Barta's bound for the XY model on a square gyrobicupola

For 16 spins 1/2, H = Σ (−SᵢˣSⱼˣ − SᵢʸSⱼʸ) over 32 bonds: the path 1–2–…–8, 1–8, 1–9, 1–16, 2–9, 2–13, 3–10, 3–13, 4–10, 4–14, 5–11, 5–14, 6–11, 6–15, 7–12, 7–15, 8–12, 8–16, 9–10, 9–12, 10–11, 11–12, 13–14, 13–16, 14–15, 15–16. Bound the lowest energy E with total Sᶻ = 0, and the step from E to the lowest energy with Sᶻ = 1.

Bounds are rounded outwards (lower ones down, upper ones up) unless marked “about”, and the stars' minima are rounded down. Errors and the step's range come from the printed bounds.

Every exchange element is −1/2, though the graph has odd loops, so E ≥ min Hψ/ψ for any ψ > 0 on the 12,870 configurations with 8 spins down. If a counts antiparallel bonds, ψ = 1 has Hψ/ψ = −0.5a. As a is at most 24 and averages 32×2×8×8/(16×15) = 256/15, −12 ≤ E ≤ −8.533.

Take ψ = tᵃ with t = 1.1. Exchanging an antiparallel bond's spins adds −½t^(the change in a) to the diagonal energy. The worst configuration at each a:
a | configurations | down spins of the worst | Hψ/ψ
24 | 64 | {1,3,5,7,9,11,13,15} | −½(4 + 12t⁻² + 8t⁻⁴) ≥ −9.691
22 | 656 | {1,3,6,7,9,11,13,14} | −½(t² + 7 + 11t⁻² + 3t⁻⁴) ≥ −9.675
20 | 2256 | {2,4…9,13} | −½(4t² + 8 + 8t⁻²) ≥ −9.726
18 | 3648 | {1,4,5,7,9,12,13,14} | −½(t⁴ + 6t² + 7 + 4t⁻²) ≥ −9.515
16 | 3646 | {1…8} | −½(16t²) ≥ −9.680
14 | 1856 | {2,3,5,6,7,11,12,13} | −½(4t⁴ + 10t²) ≥ −8.979
12 | 584 | {1,2,3,5,6,9,10,11} | −½(8t⁴ + 2t² + 2) ≥ −8.067
10 | 144 | {2…6,10,11,13} | −½(t⁶ + 5t⁴ + 3t² + 1) ≥ −6.862
8 | 16 | {1,2,3,4,9,10,13,14} | −½(2t⁶ + 4t⁴ + 2t²) ≥ −5.910
So E ≥ −9.726. Raising t worsens the row a = 16, and lowering it a = 20. Numerically, those values of a hold 16% and 34% of the true state's weight.

For comparison, a star of d bonds with Sᶻ = m has its lowest level at −Δ/4 − ½√((d+1)²/4 + (Δ² − 1)m²) if |m| ≤ (d − 1)/2, where Δ = 0 is the zz coupling. Its polarized states, at Δd/4, lie higher. H is half the sum of the stars of 4 bonds around every site, with the minima −½√(2.5² − 1×0.5²), so E ≥ ½(−16×1.225) = −9.8.

The eigenvector certifies −9.05671 ≤ E ≤ −9.05670. Barta's and Rayleigh's bounds, each optimized, with parameters counted after symmetry and errors relative to that upper end:
  tᵃ (1 parameter): −9.723 (7.4%) and −9.001 (0.62%)
  a factor per bond (3 parameters): −9.675 (6.8%) and −9.008 (0.54%)
  + pairs at distance 2 (8 parameters, 0.1 s): −9.309 (2.8%) and −9.0540 (0.030%)
  + all pairs (10 parameters, 0.1 s): −9.183 (1.4%) and −9.0552 (0.017%)
Rayleigh's best t is about 1.149, and at its unrounded value Barta's bound is about −10.6.

With 7 spins down, such functions give [−9.073, −8.9056]. So by them alone the step lies between −9.073 + 9.0552 = −0.0178 and −8.9056 + 9.183 = 0.2774, which doesn't even show its sign. That sector's eigenvector certifies [−8.90738, −8.90737], and the two eigenvectors narrow the difference to [0.14932, 0.14934].